⁹⁷Ag in the f5/2–p3/2–p1/2–g9/2 shell model with a contact force

⁹⁷Ag is modelled as 19 protons outside an inert ⁷⁸Ni core, in the finite basis of the orbits 0f5/2, 1p3/2, 1p1/2 and 0g9/2 at ε = 0, 1.1, 2.5 and 4 MeV. They interact only through the contact force −C b³ δ(r₁ − r₂), for oscillator orbitals of length b, with C = 50 MeV. Bound the ground-state energy E, the lowest of 163 levels.

After allowing for any numerical error, bounds are rounded outwards (lower ones down, upper ones up). Gaps come from the printed numbers, and each set of other percentages is rounded to sum to 100%, counting any unlisted rest.

Some diagonal elements of the interaction V, in MeV:
p3/2–p3/2, J = 0, 2: −1.80, −0.36
p3/2–p1/2, J = 1, 2: 0, −0.72
p3/2–g9/2, J = 3…6: −0.61, 0, −0.19, 0
p1/2–p1/2, J = 0: −0.90
p1/2–g9/2, J = 4, 5: 0, −0.29
g9/2–g9/2, J = 0, 2, 4, 6, 8: −2.39, −0.58, −0.30, −0.18, −0.10
Between J = 0 pairs in f5/2, p3/2, p1/2, g9/2, V ≈ [−1.82, −0.84, −0.59, −1.96; −0.84, −1.80, −1.27, −1.01; −0.59, −1.27, −0.90, −0.71; −1.96, −1.01, −0.71, −2.39].

Average over all determinants of (f5/2)⁶ (p3/2)⁴ (p1/2)² (g9/2)⁷. Pair counts times means of the unrounded V are 15·(−0.36480) for f5/2–f5/2, 24·(−0.17114) for f5/2–p3/2, 12·(−0.17114) for f5/2–p1/2, 42·(−0.25334) for f5/2–g9/2, 6·(−0.60021) for p3/2–p3/2, 8·(−0.45016) for p3/2–p1/2, 28·(−0.15915) for p3/2–g9/2, 1·(−0.90032) for p1/2–p1/2, 14·(−0.15915) for p1/2–g9/2 and 21·(−0.26585) for g9/2–g9/2. With Σε = 37.4, this centroid gives E ≤ −5.24.

H is the sum over 171 pairs of V + (ε₁ + ε₂)/18, whose lowest eigenvalues are at least −4.921 (J = 0⁺), −1.467 (J = 2⁺), −1.466 (J = 0⁺), −0.608 (J = 2⁺) and −0.582 (J = 4⁺). So E ≥ 171·(−4.921) ≥ −841.50. By Sasaki's bound one pair state holds at most (19 − 1)/2 = 9 pairs, so filling the multiplets gives E ≥ 9·(−4.921) + 45·(−1.467) + 9·(−1.466) + 45·(−0.608) + 63·(−0.582) ≥ −187.53.

Minimizing ⟨H⟩ over two-body density matrices that obey necessary conditions gives a lower bound. Coupled to good angular momentum, the matrix has 65 entries. D, Q and G require ⟨O†O⟩ ≥ 0 for O = aa, a†a† and a†a, and T1 and T2 require ⟨O†O + OO†⟩ ≥ 0 for a†a†a† and a†a†a, in blocks labelled by the rank and parity of O. Where a row's optimum clearly violates a block not yet imposed, one is named.
conditions | blocks, largest size | E ≥ | gap | violated eigenvalue | time
D | 13, 6 | −841.41 | 37396% | G(1⁺): −17 | 30 ms
DQ | 26, 6 | −15.44 | 357% | G(1⁺): −0.23 | 40 ms
DG | 29, 9 | −9.53 | 92% | Q(0⁺): −0.17 | 90 ms
DQG | 42, 9 | −9.09 | 73% | T2(3/2⁺): −0.011 | 0.1 s
+T1 | 63, 16 | −9.09 | 73% | T2(3/2⁺): −0.011 | 0.2 s
+T2 | 88, 50 | −9.08 | 72% | – | 0.9 s
From above, Hartree–Fock (0.2 s) gives −5.80 and diagonalization in the better parity sector (76 states, 30 ms) gives −7.47. So −9.08 ≤ E ≤ −7.47 MeV, with the lower bound from the +T2 row, whose own certificate isn't printed. Gaps to that upper bound are shares of 2.23 MeV, the trial state's gain below the centroid.

In the trial state, the DQG certificate's squares make up its gap of 1.62 MeV (G 100%, Q under 1%). Of its 16 G blocks, these matter most. Listed, from unrounded values, are the lowest eigenvalue at the DQ optimum, the MeV lost if the block is dropped, its squares' value in the trial state, and the main transitions in its leading square.
block | eigenvalue | loss | value | transitions
(1⁺) | −0.23 | 0.079 | 0.42 | 52% f5/2→f5/2, 18% p3/2→f5/2, 17% f5/2→p3/2
(3⁺) | −0.23 | 0.011 | 0.47 | 57% f5/2→f5/2, 13% p1/2→f5/2, 10% p3/2→f5/2
(2⁻) | −0.10 | 0.0060 | 0.05 | 93% g9/2→f5/2, 7% f5/2→g9/2

The orbits' occupations (uncertified), and the number of pairs in the fullest J = 0 state, with I the total spin:
optimum | f5/2 | p3/2 | p1/2 | g9/2 | pairs | ⟨I²⟩
DQ | 5.68 | 3.76 | 1.82 | 7.74 | 3.64 | −59.7
DQG | 5.87 | 3.92 | 1.92 | 7.29 | 1.91 | 0.0
+T1 | 5.87 | 3.92 | 1.92 | 7.29 | 1.91 | 0.0
+T2 | 5.88 | 3.92 | 1.92 | 7.29 | 1.91 | 0.01
Hartree–Fock | 6.00 | 4.00 | 2.00 | 7.00 | 1.00 | 23.7
diagonalization | 5.92 | 3.95 | 1.95 | 7.18 | 1.37 | 24.8
The +T2 optimum is still no state, as an odd number of nucleons has ⟨I²⟩ ≥ 3/4.

With ⟨H⟩ ≤ −7.47 added, the last rung proves that the lowest state has, on average, 5.23 to 6.00 nucleons in f5/2, 3.19 to 4.00 in p3/2, 1.06 to 2.00 in p1/2 and 6.99 to 8.36 in g9/2.